The magnetization curve of a spin-(½, ½, 1) Heisenberg strip with three sites, two squares and one hexagon per cell

Each cell n ∈ ℤ has spins aₙ, bₙ and cₙ of lengths ½, ½ and 1 (ħ = 1), and

H = H₀ − h Sᶻ_total, with H₀ = Σₙ [aₙ·bₙ + aₙ·cₙ + cₙ·aₙ₊₂ + aₙ·aₙ₊₁ + bₙ·bₙ₊₁].

Bound M, the ground state's Sᶻ per cell, for h ≥ 0.

Bounds on energies, M and h are rounded outwards (lower ones down, upper ones up). Widths come from the printed bounds.

Let e(h) be the ground-state energy per cell. At h = 3.2, the translates of

K = 0.5 a₂·b₂ + 0.5 a₃·b₃ + a₂·c₂ + c₁·a₃ + a₂·a₃ + b₂·b₃ − 1.6 aᶻ₂ − 1.6 aᶻ₃ − 1.6 bᶻ₂ − 1.6 bᶻ₃ − 1.6 cᶻ₁ − 1.6 cᶻ₂

add up to H. The lowest sectors of K begin at −4.475 for total Sᶻ = 1 (30 states), −5.291 for 2 (17), −5.5931 for 3 (6) and −4.65 for 4 (1). So e(3.2) ≥ −5.594.

Below, L ≤ e comes in the same way from clusters of up to ten spins, with optimized weights. These are separate certificates, which are not printed, and L(3.2) = −5.347 improves on the bound from K. A matrix-product state with ⟨H₀⟩ ≤ ε and magnetization m (both rounded safely) gives e ≤ U = ε − hm, rounded up. Reversing all spins shows that M ≥ 0 for h > 0. A ground state at h is a trial state at h′, so (h′ − h)M ≤ U(h) − L(h′), and the best h′ on each side gives the last column. A cluster certificate proves M = 2 for h > 5.087.

h | ε | m | U | L | proved M
0 | −2.2607 | 0 | −2.2607 | −2.354 | within ±0.54
0.4 | −2.1748 | 0.455 | −2.3568 | −2.475 | 0.007 to 0.86
0.8 | −2.0324 | 0.7009 | −2.5931 | −2.731 | 0.29 to 1.01
1.2 | −1.8683 | 0.8662 | −2.9077 | −3.044 | 0.54 to 1.13
1.6 | −1.6844 | 0.9993 | −3.2832 | −3.404 | 0.69 to 1.24
2 | −1.4652 | 1.1195 | −3.7042 | −3.805 | 0.82 to 1.34
2.4 | −1.1778 | 1.2503 | −4.1785 | −4.274 | 0.96 to 1.47
2.8 | −0.8807 | 1.3648 | −4.7021 | −4.773 | 1.12 to 1.55
3.2 | −0.5838 | 1.4639 | −5.2682 | −5.347 | 1.24 to 1.61
3.6 | −0.288 | 1.551 | −5.8716 | −5.937 | 1.37 to 1.70
4 | 0.0214 | 1.6324 | −6.5082 | −6.551 | 1.45 to 1.78
4.4 | 0.3751 | 1.7166 | −7.1779 | −7.228 | 1.56 to 1.85
4.8 | 0.8548 | 1.8206 | −7.884 | −7.925 | 1.66 to 1.92
5.2 | 1.75 | 2 | −8.65 | −8.65 | 2

The trial magnetization rises at every step of this grid until it saturates.

At h = 2.4, the rows 1.6 and 3.2 give (−3.404 + 4.1785)/0.8 ≤ M ≤ (−4.1785 + 5.347)/0.8. That interval depends on the cluster (a run of sites in the order a₁, b₁, c₁, a₂, …) as follows.

best of up to three clusters of each length, by the sum of both L | L(1.6) | L(3.2) | M(2.4) | width, as a part of saturation | time
c₁…b₃ | −3.691 | −5.594 | 0.60 to 1.77 | 59% | 0.09 s
a₁…a₃ | −3.598 | −5.379 | 0.72 to 1.51 | 40% | 0.3 s
c₁…a₄ | −3.491 | −5.362 | 0.85 to 1.48 | 32% | 0.6 s
c₁…b₄ | −3.435 | −5.36 | 0.92 to 1.48 | 28% | 1 s
first table (up to 10 spins) | −3.404 | −5.347 | 0.96 to 1.47 | 26% | 3 s

The rounded table can't prove an exactly flat plateau, but it limits how wide one can be. A state of magnetization M has ⟨H₀⟩ ≥ L + hM for every row of the first table. To be a ground state it must lie at or below every trial energy, which is possible only between the fields listed here for chosen values of M.

M | ⟨H₀⟩ ≥ | lowest h | highest h
0 | −2.354 | 0 | (−2.1748 + 2.354)/0.455 ≤ 0.40
1 | −1.804 | (−1.804 + 2.0324)/(1 − 0.7009) ≥ 0.76 | (−1.1778 + 1.804)/(1.2503 − 1) ≤ 2.51